Lower bounds from smaller clusters, for a negative biexciton with hole mass 10 and electron masses 3, 1 and 1

Five point charges move in continuous three-dimensional space, with H = Σ pᵢ²/2mᵢ + Σᵢ<ⱼ qᵢqⱼ/rᵢⱼ and ħ = 1. Particles 1 to 5 have charges +1, +1, −1, −1, −1 and masses 10, 10, 3, 1, 1. E is the bottom of the spectrum, at zero total momentum, with identical particles symmetric in space. Labels such as 13 name groups of particles. Bound E by splitting H.

Bounds are rounded outwards (lower ones down, upper ones up). Gaps, and percentages of them, come from the printed numbers.

If H is split into pieces, E is at least the sum of their ground energies. An attraction −g/r with kinetic energy νk²/2, where the momentum k is conjugate to the separation, has the ground energy −g²/(2ν). An isolated pair has ν = 1/mᵢ + 1/mⱼ:
attracting pairs | g | ν | energy alone
13, 23 | 1 | 13/30 | −15/13
14, 15, 24, 25 | 1 | 1.1 | −5/11

Drop the repulsions (12, 34, 35, 45) and divide each particle's kinetic energy equally among its attractions. Rounded down, the pairs get ν₁₃ = ν₂₃ = 0.2; ν₁₄ = ν₁₅ = ν₂₄ = ν₂₅ = 8/15, so E ≥ −½[2 × 1/0.2 + 4 × 1/(8/15)] = −8.7500. Better, particle 1 gives all to 13; 2 gives all to 23; 3 gives 0.5 to 13 and 0.5 to 23; 4 gives 0.5 to 14 and 0.5 to 24; 5 gives 0.5 to 15 and 0.5 to 25. Then ν₁₃ = ν₂₃ = 4/15; ν₁₄ = ν₁₅ = ν₂₄ = ν₂₅ = 0.5, and E ≥ −½[2 × 1/(4/15) + 4 × 1/0.5] = −7.7500.

At zero total momentum p₁ can be eliminated, and any combination Σcₙpₙ with cⱼ − cᵢ = 1 (and c₁ = 0) is conjugate to the separation of i and j. A semidefinite program picks
k₁₃ = 0.48p₂ + p₃ + 0.3p₄ + 0.3p₅, ν₁₃ = 0.328
k₁₄ = 0.14p₂ + 0.09p₃ + p₄ + 0.09p₅, ν₁₄ = 0.603
k₁₅ = 0.14p₂ + 0.09p₃ + 0.09p₄ + p₅, ν₁₅ = 0.603
k₂₃ = −0.48p₂ + 0.52p₃ − 0.18p₄ − 0.18p₅, ν₂₃ = 0.328
k₂₄ = −0.14p₂ − 0.05p₃ + 0.86p₄ − 0.05p₅, ν₂₄ = 0.603
k₂₅ = −0.14p₂ − 0.05p₃ − 0.05p₄ + 0.86p₅, ν₂₅ = 0.603
To three decimals, Σνk² is 0.198p₂² + 0.429p₃² + 1.096p₄² + 1.096p₅² + 0.198p₂·p₃ + 0.198p₂·p₄ + 0.198p₂·p₅ + 0.205p₃·p₄ + 0.205p₃·p₅ + 0.194p₄·p₅, and twice the kinetic energy is 0.2p₂² + 0.433p₃² + 1.1p₄² + 1.1p₅² + 0.2p₂·p₃ + 0.2p₂·p₄ + 0.2p₂·p₅ + 0.2p₃·p₄ + 0.2p₃·p₅ + 0.2p₄·p₅. Unrounded, the latter minus the former is positive semidefinite. So E ≥ −½[2 × 1/0.328 + 4 × 1/0.603] ≥ −6.3656.

A triple can also keep part of a repulsion. Each takes a positive part of the kinetic form, which fixes its three ν (rounded here, with their shares of the isolated values; the rest of each is spent in triples that lack that pair). Its energy is at least inf (hφ)/φ for its Hamiltonian h and any φ > 0 (Barta). Here log φ is a polynomial of 255 terms in compactified distances, and Bernstein expansions verify the infimum. With optimized shares:
134 (and likewise 135, 234, 235): potential −0.22/r₁₃ − 0.44/r₁₄ + 0.5/r₃₄, with ν₁₃ = 0.07952 (18%), ν₁₄ = 0.31808 (29%), ν₃₄ = 0.07952 (6.0%). Its pair 13 alone would have −0.3043, and the triple is above −0.30621.
145 (and likewise 245): potential −0.43/r₁₄ − 0.43/r₁₅ + 0.5/r₄₅, with ν₁₄ = 0.2959 (27%), ν₁₅ = 0.2959 (27%), ν₄₅ = 0.2766 (14%). Its pair 14 alone would have −0.3124, and the triple is above −0.31319.
123: potential −0.56/r₁₃ − 0.56/r₂₃ + 0.68/r₁₂, with ν₁₃ = 0.2498 (58%), ν₂₃ = 0.2498 (58%), ν₁₂ = 0.0016 (0.80%). Its pair 13 alone would have −0.6277, and the triple is above −0.63079.
124 (and likewise 125): potential −0.13/r₁₄ − 0.13/r₂₄ + 0.16/r₁₂, with ν₁₄ = 0.1222 (11%), ν₂₄ = 0.1222 (11%), ν₁₂ < 0.0001. Its pair 14 alone would have −0.06915, and the triple is above −0.06959.
So E ≥ −4 × 0.30621 − 2 × 0.31319 − 0.63079 − 2 × 0.06959 ≥ −2.6212.

From above, 300 correlated Gaussians give E ≤ −1.7305, in ball arithmetic. Relative to that energy:
pieces | E ≥ | gap | seconds
pairs, equal shares | −8.7500 | 406% | –
pairs, tuned shares | −7.7500 | 348% | –
pairs, mixed momenta | −6.3656 | 268% | 0.02
triples | −2.6212 | 51% | 75
Thus −2.6212 ≤ E ≤ −1.7305, from the row for triples. Triples close 81% of the gap that pairs leave.

The rest is uncertified. The triples' own trial energies add up to −2.6082, so up to about 1.5% of their gap comes from bounding them, and the rest from the splitting. With the repulsions dropped, the best triples would give about −6.09. In the Gaussian state the repulsion is 0.879 (12), 0.990 (34, 35) and 0.300 (45), or 47% of the pairs' gap of 4.6351. Each triple's mean in that state exceeds its bound. The last column is the loss, relative to |E|, of the best splitting without that triple and its copies.
triple | mean | excess, over all copies | loss without it
134 (×4) | −0.18846 | 0.47100 | 48%
145 (×2) | −0.21391 | 0.19856 | 11%
123 | −0.58716 | 0.04363 | 35%
124 (×2) | 0.01912 | 0.17742 | 8.5%

The relaxations' optimal ⟨1/r⟩, beside the Gaussian state's:
pairs | coupling | pairs' optimum | triples' optimum | Gaussians
12 | +1 | dropped | 0.32 | 0.879
13, 23 | −1 | 3.05 | 1.3 | 1.66
14, 15, 24, 25 | −1 | 1.66 | 0.72 | 0.578
34, 35 | +1 | dropped | under 0.008 | 0.495
45 | +1 | dropped | under 0.008 | 0.300